28 particles with the screened vortex repulsion K₀(2r) in a periodic 2D cell

28 identical classical particles lie in a periodic cell of area 28, which is a 1 : √2 rectangle. They and their images interact by v(r) = K₀(2r). Enclose e₀, the least value of the energy per particle e.

Bounds, including those on the frustration, are rounded outwards (lower ones down, upper ones up). Gaps come from the printed bounds.

The edges are 4.45, 6.293, and the wave exp(2πik·x) with indices (n₁ n₂) has k² = q/39.598, where q = 2n₁² + n₂². Take Ewald's split v = s + w with s = ∫ exp(−τr²) exp(−1/τ) dτ/(2τ) over τ > π, and let a hat denote the Fourier transform. Then e = b + ½ Σ s(r) + ½ Σ m ŵ(k). The first sum is over a particle's partners and images, averaged over particles, and the second over k ≠ 0, with m = |Σ exp(2πik·x)|²/784. The constant is b = [ŵ(0) − w(0)]/2 = 0.355735. Both sums are nonnegative, so e₀ ≥ 0.3557.

A Bravais lattice fits if its reciprocal basis has integer indices with determinant ±28. The best found are:
basis | q | first three r (partners) | ½ Σ s | ½ Σ m ŵ | e, at most
(3 5) (2 −6) | 43, 44 | 1.042 (2), 1.054 (2), 1.135 (2) | 0.00706 | 0.00759 | 0.37039
(4 3) (4 −4) | 41, 48 | 1.018 (2), 1.101 (2), 1.112 (2) | 0.00714 | 0.00767 | 0.37055
(1 6) (4 −4) | 38, 48 | 0.98 (2), 1.101 (2), 1.168 (2) | 0.00780 | 0.00840 | 0.37194
(4 2) (0 7) | 36, 49 | 0.953 (2), 1.112 (2), 1.2 (2) | 0.00850 | 0.00918 | 0.37342
None of 304 numerical descents beats the first.

Following Delsarte and Yudin, move a function g(x) = Σ g_k cos(2πk·x)/28 from the first sum to the second. Both stay nonnegative if g lies below s summed over images and g_k ≥ −ŵ(k), and the bound rises by [g₀ − g(0)]/2. Linear programs find g, and Taylor bounds on boxes prove the inequality. Gaps are relative to the 0.0147 between b and the upper bound. Unused waves have g_k = 0, so their ½ Σ m ŵ is dropped, which is listed for the best trial on the same scale. The relaxed (dual) optimum can give an unused wave an impossible m ≤ −0.002, and the first with k² < 5.5 is named.
q up to | waves | lower bound | gap | dropped | violated | seconds
12 | 30 | 0.3578 | 86% | 52% | m(0 4) = −0.21 | 0.2
25 | 56 | 0.36089 | 65% | 52% | m(1 5) = −0.20 | 0.3
44 | 100 | 0.36506 | 36% | 9.9% | m(4 5) = −0.040 | 0.4
88 | 198 | 0.37010 | 2.0% | under 0.1% | m(2 9) = −0.19 | 0.6
132 | 298 | 0.37023 | 1.1% | under 0.1% | m(8 3) = −0.090 | 1.0
198 | 442 | 0.37024 | 1.0% | under 0.1% | m(10 0) = −0.11 | 2.7
So 0.37024 ≤ e₀ ≤ 0.37039.

Some waves of the best certificate, with m averaged over those related by symmetry (uncertified; 0 means zero within the solvers' tolerance):
indices | number | q | k | ŵ | ŵ + g_k | m, relaxed | m, trial
(0 1) | 2 | 1 | 0.159 | 0.845 | 0.852 | 0 | 0
(1 0) | 2 | 2 | 0.225 | 0.651 | 0.655 | 0 | 0
(1 1) | 4 | 3 | 0.275 | 0.515 | 0.518 | 0 | 0
(4 0) | 2 | 32 | 0.899 | 0.0101 | 0.00276 | 0 | 0
(2 5) | 4 | 33 | 0.913 | 0.00903 | 0.00251 | 0 | 0
(4 1) | 4 | 33 | 0.913 | 0.00903 | 0.00215 | 0 | 0
(3 4) | 4 | 34 | 0.927 | 0.00813 | 0.00191 | 0 | 0
(0 6) | 2 | 36 | 0.953 | 0.00659 | 0.0011 | 0 | 0
(4 2) | 4 | 36 | 0.953 | 0.00659 | 0.00085 | 0 | 0
(1 6) | 4 | 38 | 0.980 | 0.00535 | 0.00050 | 0 | 0
(4 3) | 4 | 41 | 1.018 | 0.00394 | 0 | 0.25 | 0
(3 5) | 4 | 43 | 1.042 | 0.00322 | 0 | 0.18 | 0.50
(2 6) | 4 | 44 | 1.054 | 0.00291 | 0 | 0.29 | 0.50
(4 4) | 4 | 48 | 1.101 | 0.00196 | 0 | 0.28 | 0
(0 7) | 2 | 49 | 1.112 | 0.00177 | 0 | 0.45 | 0
(5 0) | 2 | 50 | 1.124 | 0.00161 | 0 | 0.19 | 0
(1 7) | 4 | 51 | 1.135 | 0.00146 | 0 | 0.043 | 0
(5 1) | 4 | 51 | 1.135 | 0.00146 | 0 | 0.17 | 0.50
(3 6) | 4 | 54 | 1.168 | 0.00109 | 0.00013 | 0 | 0
(5 2) | 4 | 54 | 1.168 | 0.00109 | 0.00014 | 0 | 0
(8 4) | 4 | 144 | 1.907 | 3.38×10⁻⁷ | 4.5×10⁻⁶ | 0 | 0.50
Over all waves, and from unrounded values, the trial's ½ Σ (ŵ + g_k) m is 3% of the gap, with 3% from (8 4), and its pairs' s − g is the rest.

The infinite triangular crystal has e = 0.369938. This cell provably frustrates it, by between 0.00030 and 0.00046 per particle.